Which of P, Q, G, T1 and T2 are needed: 8 electrons in 7 orbitals of CuCl₂⁺

CuCl₂⁺, linear at the metal. It lies along z. We keep 8 electrons in 7 localized ROHF/def2-SVP orbitals of the triplet, and freeze the other 54. Filled in the mean field: 1 = dx²−y²(Cu), 2 = py(Cl3), 3 = px(Cl2) + px(Cl3). Half filled: 4 = dz²(Cu), 5 = px(Cl2) − px(Cl3). Empty: 6 = outer πx(Cu–Cl3), 7 = outer dx²−y²(Cu). Outer orbitals lie beyond the valence shells.

H = Σ h_pq E_pq + ½ Σ (pq|rs)(E_pq E_rs − δ_qr E_ps), where E_pq = a_p†a_q + b_p†b_q, and a and b annihilate up and down electrons. Our bounds are for this finite model, defined by these rounded integrals, with h_pq = h_qp, (pq|rs) = (qp|rs) = (rs|pq) and all others zero. All energies are in millihartree.
h11 = −4340, h22 = −2875, h33 = −2566, h44 = −4263, h55 = −2588, h66 = −2310, h77 = −2026, h14 = 2, h17 = 494, h35 = 315, h36 = −31, h47 = 3, h56 = −105
(11|11) = 1078, (11|22) = 251, (11|33) = 257, (11|44) = 950, (11|55) = 265, (11|66) = 372, (11|77) = 630, (22|22) = 526, (22|33) = 296, (22|44) = 257, (22|55) = 301, (22|66) = 254, (22|77) = 240, (33|33) = 320, (33|44) = 262, (33|55) = 325, (33|66) = 263, (33|77) = 245, (44|44) = 1009, (44|55) = 271, (44|66) = 360, (44|77) = 579, (55|55) = 332, (55|66) = 261, (55|77) = 244, (66|66) = 313, (66|77) = 347, (77|77) = 499
(13|13) = 1, (14|14) = 45, (15|15) = 1, (16|16) = 8, (17|17) = 121, (23|23) = 14, (24|24) = 1, (25|25) = 14, (26|26) = 3, (27|27) = 2, (34|34) = 2, (35|35) = 189, (36|36) = 32, (37|37) = 4, (45|45) = 2, (46|46) = 8, (47|47) = 14, (56|56) = 30, (57|57) = 1, (67|67) = 43
(11|17) = −253, (11|36) = 46, (11|47) = −1, (11|56) = −1, (22|14) = 1, (22|17) = −5, (22|35) = −165, (22|36) = −31, (22|47) = 1, (22|56) = 56, (33|14) = −1, (33|17) = −5, (33|36) = −33, (33|47) = −2, (33|56) = 1, (44|17) = −212, (44|36) = 41, (44|56) = −1, (55|14) = −1, (55|17) = −11, (55|36) = −38, (55|47) = −1, (55|56) = 1, (66|14) = −7, (66|17) = −10, (66|35) = −6, (66|36) = 14, (66|47) = −8, (66|56) = 2, (77|17) = −72, (77|36) = 41, (77|47) = −1, (77|56) = −1
(12|27) = 1, (13|16) = 2, (13|34) = −1, (13|37) = 1, (13|46) = −2, (13|67) = 4, (14|17) = −1, (14|36) = −2, (14|47) = −10, (16|34) = −2, (16|37) = 4, (16|46) = −6, (16|67) = 14, (17|36) = −2, (23|25) = −14, (23|26) = −4, (24|27) = 1, (25|26) = 4, (34|37) = −2, (34|46) = 3, (34|67) = −5, (35|36) = 1, (35|56) = −62, (36|47) = −2, (36|56) = −2, (37|46) = −5, (37|67) = 13, (45|57) = −1, (46|67) = −15

We want the energy E of the lowest triplet to within 0.7. In which order should the standard conditions be added, and which make others redundant? The variational 2-RDM (two-electron reduced density matrix) lower bound, or bootstrap, is a semidefinite program. Its unknowns are the one- and two-body moments (expectation values), and it minimizes ⟨H⟩ under conditions that the true state meets. The moments that it finds, the minimizer, need not be those of any state. They can be taken real, and averaged over spin rotations and the changes of orbitals' signs that leave H unchanged. For an open shell, averaging over rotations makes the program smaller but the bound weaker. They obey the sum rules ⟨N⟩ = 8, ⟨E_pq N⟩ = 8⟨E_pq⟩ and ⟨S²⟩ = 2. The usual conditions are ⟨O†O⟩ ≥ 0 for every O that removes two electrons (the P condition), adds two (Q) or moves one (G), and each splits into a singlet and a triplet block by the spin of O. We start with G alone. We leave aside doublet T2, which is by far the largest block. At each step we try several further conditions, and keep the cheapest that meets the target, or else the cheapest that gains at least two thirds as much as the best.

For orbital 1, say, α1 = a1†a1, β1 = b1†b1, α1′ = 1 − α1, n1 = E11, m1 = 2 − n1, q1 = n1 − 1, S1 is its spin, and z1, s1 and d1 project on zero, single and double occupation. A configuration lists the number of electrons in each orbital. The upper bound comes from a truncated configuration-interaction (CI) trial state, here CI in the configurations 2221100, 2211110, 1222100, 2201120, 0221102, 2211200, 1221101 and 1212110, at −16581.637. Its main configurations, with their weights rounded down, are 2221100 97.6%, 2211110 1.7%, 1222100 0.24%, 2201120 0.17%, 0221102 0.14%, 2211200 0.02%. We build several such states with the help of full CI, which is affordable here, and pick one with a small error. Full CI also guides the search, by showing how much is left to gain. Numbers are computed in floating point unless they are called proved. Proved bounds are rounded outwards. Unproved energies and gains can be off by 1 in their last digit, as we round them so that they add up. Working uses the printed numbers, an expectation value given without working uses the unrounded moments, and a 0 may be a small number rounded.

Step 1. G alone gives −16707.781, which leaves a gap of 126.144. We show a few of the moments, rounded, in units of 10⁻³. We mostly pick ones that differ a lot from the trial state's, or that a test below depends on.
moment | meaning | trial state | minimizer
q4 | excess electrons in dz²(Cu) | 3 | 452
q5 | excess electrons in orbital 5 | 0 | 527
s4 | dz²(Cu) singly occupied | 997 | 795
s5 | orbital 5 singly occupied | 1000 | 460
E53 | an electron from orbital 3 to orbital 5 | 16 | −101
E41² | a pair from dx²−y²(Cu) to dz²(Cu) | 0 | −331
E53² | a pair from orbital 3 to orbital 5 | 0 | −434
Against the trial state, the minimizer changes the terms of H that move no electrons by −13.08. Among the others, it saves most on moving a pair from orbital 3 to orbital 5 (−82.08).

To find the numbered tests, we scan thousands of simple inequalities at the minimizer, and pick a few that it breaks, favouring short ones with a large estimated gain.

(1) An orbital that is empty or doubly occupied acts as a spin ½ (Anderson's pseudospin), which adding a pair flips. W = ¼[(n1 − 1)(n4 − 1) − (E14² + E41²)] is a product of the pseudospins of dx²−y²(Cu) and dz²(Cu). It is ¼ or −¾ if neither is singly occupied, and otherwise 0. So W ≤ ¼(1 − s4).
⟨¼(1 − s4) − W⟩ = ⟨¼ − ¼ q4 − ¼ s4 + ¼ m1q4 + ½ E41²⟩ = 250 − ¼(452) − ¼(795) + ¼(151) + ½(−331) = −189.5, which is impossible. The trial state gives 0.6.

(2) This tests a diagonal element of Q on dz²(Cu), with u = a4†b4†.
⟨u†u⟩ = ⟨α4′β4′⟩ = ⟨1 − α4 − β4 + α4β4⟩ = 1000 − 726 − 726 + 329 = −123, which is impossible. The trial state gives 0.

Erdahl's T1 condition is ⟨O†O + OO†⟩ ≥ 0 for any sum O of products of three annihilators. The three-body terms cancel. T2 is like T1, but for products of a creator followed by two annihilators. Doublet or quartet limits O to that spin.
A condition's cost is its number of Lagrange multipliers: one for an equation or inequality, and r(r + 1)/2 for each spin block with r rows, which makes 3724 for P, Q and G. Its least eigenvalue is that of its matrix at the current minimizer, in the moments' units, with a row for each distinct product of operators. Its gain is the rise in the bound when we add it and solve again.
condition | cost | least eigenvalue | gain
singlet P | 406 | −89 | 4.689
triplet P | 231 | −1.1 | 0.905
singlet Q | 406 | −573 | 110.089
triplet Q | 231 | −32 | 0.002
doublet T1 | 6328 | −571 | 119.243
quartet T1 | 630 | −32 | 0.002
quartet T2 | 10878 | −140 | 1.000
We keep singlet Q, and the gap falls to 16.055.

Step 2. The unit is now 10⁻⁴.
moment | meaning | trial state | minimizer
q5 | excess electrons in orbital 5 | 3 | 3763
s5 | orbital 5 singly occupied | 9997 | 6184
S1·S7 | spin correlation of dx²−y²(Cu) and outer dx²−y²(Cu) | 0 | −35
E53 | an electron from orbital 3 to orbital 5 | 164 | −1589
E53m2 | an electron from orbital 3 to orbital 5, times holes in py(Cl3) | 0 | −1050

(3) This tests the amplitude for moving an electron from orbital 3 to orbital 5 with the T1 operators u = a2a3b7 and v = a2a5b7, writing (u,v) for ⟨u†v + vu†⟩.
(u,u) = ⟨α2α3β7 + α2′α3′β7′⟩ = ⟨β7 + α2′α3′ − α2′β7 − α3′β7⟩ = 36 + (−29) − 2 − 38 = −33, which is already impossible
(v,v) = ⟨α2α5β7 + α2′α5′β7′⟩ = ⟨α2′ − α2′α5 − α2′β7 + α5β7⟩ = 784 − 710 − 2 + 23 = 95
(u,v) = ⟨−a5†a3α2′ + a5†a3β7⟩ = −(−350) + (−8) = 342
For O = u − v, (O,O) = −33 + 95 − 2(342) = −622, which is impossible. The trial state gives 22.3.

(4) An odd number of electrons in dx²−y²(Cu) leaves a net spin. With Y = m1 − 1 and T = S1 + 2 S7, Y + 2Tz is odd, so its square is at least 1, and averaging over rotations gives 3Y² + 4T² ≥ 3.
⟨Y²⟩ = ⟨1 − m1 + 2 z1⟩ = 10000 − 420 + 2(47) = 9674
⟨T²⟩ = ⟨¾ s1 + 3 s7 + 4 S1·S7⟩ = ¾(326) + 3(12) + 4(−35) = 140.5
⟨3Y² + 4T² − 3⟩ = 3(9674) + 4(140.5) − 30000 = −416, which is impossible. The trial state gives 13.8.

condition | cost | least eigenvalue | gain
singlet P | 406 | −179 | 2.619
triplet P | 231 | −104 | 3.647
triplet Q | 231 | −331 | 9.189
doublet T1 | 6328 | −321 | 11.827
quartet T1 | 630 | −320 | 8.951
quartet T2 | 10878 | −166 | 3.124
The last addition has raised the gain of triplet P from 0.905 to 3.647. We keep triplet Q, and the gap falls to 6.866.

Step 3.
moment | meaning | trial state | minimizer
d6 | outer πx(Cu–Cl3) doubly occupied | 17 | 87
q4 | excess electrons in dz²(Cu) | 25 | 261
s4 | dz²(Cu) singly occupied | 9975 | 9736
m3n6 | holes in orbital 3 times electrons in outer πx(Cu–Cl3) | 241 | 426
E71² | a pair from dx²−y²(Cu) to outer dx²−y²(Cu) | −746 | −1190

(5) X = β5 + β6 − α6 takes integer values, so X(X − 1) ≥ 0.
⟨½X(X − 1)⟩ = ⟨α6 − β5α6 + β5β6 − α6β6⟩ = 116 − 109 + (−20) − 87 = −100, which is impossible. The trial state gives 7.2.

(6) This tests the amplitude for moving a pair from dx²−y²(Cu) to orbital 3 with the T1 operators u = a3b3a6 and v = a1b1a6.
(u,u) = ⟨α3β3α6 + α3′β3′α6′⟩ = ⟨α6 + α3′β3′ − α3′α6 − β3′α6⟩ = 116 + 39 − 93 − 120 = −58, which is already impossible
(v,v) = ⟨α1β1α6 + α1′β1′α6′⟩ = ⟨α6 + α1′β1′ − α1′α6 − β1′α6⟩ = 116 + 45 − 36 − 54 = 71
(u,v) = ⟨a3†b3†b1a1⟩ = 27
For O = 3u − v, (O,O) = 9(−58) + 71 − 6(27) = −613, which is impossible. The trial state gives 117.

condition | cost | least eigenvalue | gain
singlet P | 406 | −98 | 2.539
triplet P | 231 | −24 | 1.492
doublet T1 | 6328 | −94 | 3.955
quartet T1 | 630 | −23 | 1.102
quartet T2 | 10878 | −106 | 2.215
We keep doublet T1, and the gap falls to 2.911.

Step 4.
moment | meaning | trial state | minimizer
q5 | excess electrons in orbital 5 | 3 | 208
s5 | orbital 5 singly occupied | 9997 | 9779
m1n7 | holes in dx²−y²(Cu) times electrons in outer dx²−y²(Cu) | 58 | 111
S6·S7 | spin correlation of outer πx(Cu–Cl3) and outer dx²−y²(Cu) | 0 | 17
E71² | a pair from dx²−y²(Cu) to outer dx²−y²(Cu) | −746 | −1026
Against the trial state, the minimizer changes the terms of H that move no electrons by +4.34. Among the others, it saves most on moving a pair from dx²−y²(Cu) to outer dx²−y²(Cu) (−3.39).

(7) This tests the spins and occupations of dx²−y²(Cu) and outer dx²−y²(Cu) with the P operators u = a1b7 and v = b1a7.
⟨u†u⟩ = ⟨α1β7⟩ = ⟨β7 − α1′β7⟩ = 20 − 27 = −7, which is already impossible
⟨v†v⟩ = ⟨β1α7⟩ = ⟨α7 − β1′α7⟩ = 20 − 27 = −7, which is already impossible
⟨u†v⟩ = ⟨−a1†b7†b1a7⟩ = −1
For O = u + v, ⟨O†O⟩ = −7 + (−7) + 2(−1) = −16, which is impossible. The trial state gives 0.6.

(8) This tests a diagonal element of T2 on outer πx(Cu–Cl3) and outer dx²−y²(Cu), with u = b7†b6a7.
(u,u) = ⟨β6α7β7′ + β6′α7′β7⟩ = ⟨β7 + β6α7 − β6β7 − α7β7⟩ = 20 + (−8) − 4 − 18 = −10, which is impossible. The trial state gives 0.6.

condition | cost | least eigenvalue | gain
singlet P | 406 | −41 | 0.835
triplet P | 231 | −7.7 | 0.426
quartet T1 | 630 | −13 | 0.184
quartet T2 | 10878 | −18 | 0.184
The last addition has cut the gain of quartet T2 from 2.215 to 0.184. We keep singlet P, and the gap falls to 2.076.

Step 5.
moment | meaning | trial state | minimizer
d7 | outer dx²−y²(Cu) doubly occupied | 14 | 22
s4 | dz²(Cu) singly occupied | 9975 | 9905
s5 | orbital 5 singly occupied | 9997 | 9928
m3q5 | holes in orbital 3 times excess electrons in orbital 5 | 3 | 57
E71² | a pair from dx²−y²(Cu) to outer dx²−y²(Cu) | −746 | −923

(9) This tests the spins and occupations of orbitals 3, 5 and 6 with the T1 operators u = a3a5b6, v = a3b5a6 and w = b3a5a6.
(u,u) = ⟨α3α5β6 + α3′α5′β6′⟩ = ⟨α3′ − α3′α5 − α3′β6 + α5β6⟩ = 128 − 91 − 78 + 107 = 66
(v,v) = ⟨α3β5α6 + α3′β5′α6′⟩ = ⟨α3′ − α3′β5 − α3′α6 + β5α6⟩ = 128 − 65 − 65 + 107 = 105
(w,w) = ⟨β3α5α6 + β3′α5′α6′⟩ = ⟨β3′ − β3′α5 − β3′α6 + α5α6⟩ = 128 − 65 − 78 + 19 = 4
(u,v) = ⟨−a5†b6†b5a6⟩ = −88
(u,w) = ⟨−a3†b6†b3a6⟩ = 13
(v,w) = ⟨−a3†b5†b3a5⟩ = −26
For O = u + v + w, (O,O) = 66 + 105 + 4 + 2(−88) + 2(13) + 2(−26) = −27, which is impossible. The trial state gives 2.8.

(10) W = 2 S4·S7 + S1·S7 vanishes unless outer dx²−y²(Cu) has an unpaired electron. If only orbital 4 has one too, W ≥ −3/2, and if only 1 has, W ≥ −¾. If both have, W is ¾ in the quartet and −¾ ± ½√3 in the doublets. So, rounding down, W ≥ −(13/8) s7.
⟨(13/8) s7 + 2 S4·S7 + S1·S7⟩ = (13/8)(1) + 2(−4) + (−2) ≈ −8.4, which is impossible. The trial state gives 0.1.

condition | cost | least eigenvalue | gain
triplet P | 231 | −1.7 | 0.085
quartet T1 | 630 | −9.1 | 0.172
quartet T2 | 10878 | −15 | 0.403
The last addition has raised the gain of quartet T2 from 0.184 to 0.403. We keep quartet T2, and the gap falls to 1.673.

We stop here, at our limit of five steps.

The bound falls short of the target.

T2′ extends T2 by letting each of its two squares add its own single annihilators, on any of the same orbitals, to O.
We are left with singlet G, triplet G, singlet Q, triplet Q, doublet T1, singlet P and quartet T2, which cost 20699 and leave 1.673. For comparison, P, Q and G leave 3.973, and all nine blocks leave 1.673. Adding all of T2′ to those, at a cost of 74781, would leave 0.337.

For the member of the multiplet with Sz = S, which S₊ annihilates, instead of the average over rotations, P, Q and G alone would cost 10675 and leave an energy gap of 1.427.

For the conditions that we kept, the Lagrange multipliers write H as a constant plus terms with nonnegative expectation values (a sum-of-squares certificate, too long to print). Rounding them and the trial state, checking in exact arithmetic and rounding the result outwards proves −16583.310 ≤ E ≤ −16581.636.
Evaluating the certificate in the trial state shows where the remaining gap is, rounded so as to add up: 0.476 in singlet G, 0.550 in triplet G, 0.055 in singlet Q, 0.217 in doublet T1, 0.219 in singlet P and 0.156 in quartet T2. The other condition has under 0.001. Full CI gives −16581.952, so 0.315 of the gap is the trial state's own error.